Two qubits with XX coupling, and two modes with anisotropic and transverse coupling

With Pauli matrices X, Y, Z and untruncated oscillators a and b, in units of a's quantum,
H = 0.5(Z₁ + Z₂) + 0.25X₁X₂ + a†a + b†b + [(0.5(X₁ + X₂) − 0.25i(Y₁ + Y₂))a† + h.c.] + 0.4X₁(b + b†).
Bound the ground energy E from below, by sums of squares and by constraints on the ground state's moments.

Bounds are rounded outwards (lower ones down, upper ones up). Gaps and percentages come from the printed numbers, unless stated otherwise.

H is real and commutes with Z₁Z₂(−1)^(a†a + b†b). A Ritz state with up to 10 quanta gives E ≤ −1.23437833, which is S ≈ 0.204 below the uncoupled level at −1.0308. Dropping the squares A†A with A = 0.5(X₁ + X₂) − 0.25i(Y₁ + Y₂) + a and A†A with A = 0.4X₁ + b leaves −0.785 + 0.25(Z₁ + Z₂) − 0.25X₁X₂ − 0.125Y₁Y₂, so E ≥ −1.3004, a gap of 0.32 S.

Any other squares A†A may be dropped too, if what remains acts on the qubits alone. Letting A combine a, a†, b, b† and qubit operators of the same symmetry gives −1.2444, closing 85% of that gap. Further terms in A, the best pair first, with the runners-up in brackets:
Z₁b and Z₁b†: −1.2395, 92% closed (in their place, the pair with Z₁a would reach about −1.2408 and that with Z₁Z₂a −1.2414).
X₁X₂a and X₁X₂a†: −1.2375, 95% closed (in their place, the pair with Z₁Z₂a would reach about −1.2381 and that with Y₁Y₂a −1.2385).
Z₁Z₂a and Z₁Z₂a†: −1.2368, 96% closed (in their place, the pair with Z₂a would reach about −1.2369 and that with Z₁a −1.2369).
iY₁X₂a and iY₁X₂a†: −1.2364, 97% closed (in their place, the pair with X₁X₂b would reach about −1.2365 and that with Z₁a −1.2366).
X₁X₂b and X₁X₂b†: −1.2359, 98% closed (in their place, the pair with Z₁a would reach about −1.2359 and that with Z₂a −1.2360).

Pruned and rounded, such a certificate is H = R + Σ Qᵢⱼvᵢ†vⱼ, with Q positive semidefinite and given by its lower triangle:
v = (X₁, iY₁, X₂, iY₂, a, a†, b, Z₁b, Z₁b†),
Q = [0.387; −0.25, 0.274; 0.125, −0.039, 0.394; −0.042, 0, −0.25, 0.167; 0.495, −0.244, 0.488, −0.263, 0.987; 0.005, 0.006, 0.012, −0.013, 0, 0.013; 0, 0, 0, 0, 0, 0, 0.001; −0.063, 0.356, −0.008, −0.009, 0.005, 0.045, 0, 0.983; −0.063, 0.044, 0.008, −0.009, −0.045, −0.005, 0, 0, 0.016].
Expanding reproduces H's terms with oscillators, for example:
X₁a: 0.495 + 0.005 = 0.5
iY₁a: 0.244 + 0.006 = 0.25
X₂a: 0.488 + 0.012 = 0.5
iY₂a: 0.263 − 0.013 = 0.25
X₁b: 0.356 + 0.044 = 0.4
a†a: 0.987 + 0.013 = 1
b†b: 0.001 + 0.983 + 0.016 = 1
iY₁b: 0.063 − 0.063 = 0
Z₁X₂b: −0.008 + 0.008 = 0
iZ₁Y₂b: 0.009 − 0.009 = 0
What remains is R = −1.251, so E ≥ −1.251. This short version closes 75% of the first gap.

Allowing every A that is linear in the oscillators is the same as minimizing ⟨H⟩ over moments of degree 2 with all ⟨A†A⟩ ≥ 0, and gives −1.23454. An eigenstate also has ⟨[H, O]⟩ = 0, which that optimum violates. Of the most violated cases, these four gain most, with shares from unrounded bounds:
[H, X₁Z₂a] = −0.5Z₂ + 0.25(X₁X₂ − Z₁Z₂) − 0.5iX₁Y₂ − 0.5iY₂a − X₁Z₂a + iY₁Z₂a − 0.5(X₁X₂a² − X₁X₂a†a − Z₁Z₂a² + Z₁Z₂a†a) − i(X₁Y₂a² + X₁Y₂a†a) has the mean −0.0023. Imposed alone, it closes 1.9% of what is left.
[H, iY₂a] = −0.25 − 0.5Z₂ − 0.5iX₁Y₂ − 0.25Y₁Y₂ + X₂a − iY₂a − 0.5X₁Z₂a − Z₂a² − Z₂a†a has the mean 0.0022. Imposed alone, it closes under 1% of what is left.
[H, Z₁X₂b] = −0.4iY₁X₂ − 0.5iY₁b − Z₁X₂b + iZ₁Y₂b − 0.5(X₁X₂ab − X₁X₂a†b − Z₁Z₂ab + Z₁Z₂a†b) − i(Y₁X₂ab + Y₁X₂a†b) − 0.8i(Y₁X₂b² + Y₁X₂b†b) has the mean −0.0013. Imposed alone, it closes under 1% of what is left.
[H, X₁b] = −0.4 − X₁b + iY₁b + 0.5(Z₁ab − Z₁a†b) has the mean 9.0e-4. Imposed alone, it closes under 1% of what is left.
A ground state has ⟨O†[H, O]⟩ ≥ 0 as well, since O cannot lower its energy. The cases that limit the fourth moments are
O = a²: ⟨X₁a†²a + X₂a†²a − 0.5i(Y₁a†²a + Y₂a†²a) + 2a†²a²⟩ ≤ 0.
O = ab: ⟨0.4X₁a†b†a + 0.5(X₁a†b†b + X₂a†b†b) − 0.25i(Y₁a†b†b + Y₂a†b†b) + 2a†b†ab⟩ ≤ 0.
O = b²: ⟨0.8X₁b†²b + 2b†²b²⟩ ≤ 0.

In the table O runs over the products whose commutator fits the degree, and ⟨Oᵢ†[H, Oⱼ]⟩ is a positive matrix.
constraints | moments | lower bound | gap/S | time
degree 2: squares | 65 | −1.23454 | 7.9e-4 | 20 ms
and [H, O] | 65 | −1.23451 | 6.5e-4 | 20 ms
and O†[H, O] | 65 | −1.23451 | 6.5e-4 | 30 ms
degree 4: squares alone | 291 | −1.23454 | 7.9e-4 | 0.2 s
and O†[H, O] for O = a², ab, b² | 291 | −1.2343829 | 2.2e-5 | 0.2 s
and [H, O] | 291 | −1.2343812 | 1.4e-5 | 0.2 s
and O†[H, O] | 291 | −1.23437836 | 1.5e-7 | 0.7 s
Squares of degree 4 alone gain nothing, as their quartic terms cannot cancel. The solver's residuals are bounded with the ground state's ‖aᵏψ‖ ≤ 1.5ᵏ and ‖bᵏψ‖ ≤ 0.4ᵏ, which follow from taking those powers for O. Maximizing ⟨H⟩ under the last row's constraints gives E ≤ −1.234358 with no trial state.

With ⟨H⟩ held below the Ritz bound, the sixth row encloses these moments of the equal mixture of ground states:
moment | first row's optimum (uncertified) | proved
⟨Z₁⟩ | −0.705 | [−0.7046, −0.7044]
⟨Z₂⟩ | −0.821 | [−0.8211, −0.8208]
⟨X₁X₂⟩ | 0.387 | [0.3864, 0.3868]
⟨X₁a⟩ | −0.495 | [−0.4952, −0.4949]
⟨iY₁a⟩ | 0.117 | [0.1167, 0.1169]
⟨X₂a⟩ | −0.454 | [−0.4528, −0.4526]
⟨iY₂a⟩ | 0.138 | [0.1378, 0.1380]
⟨X₁b⟩ | −0.308 | [−0.3071, −0.3070]
⟨a²⟩ | 0.538 | [0.5374, 0.5377]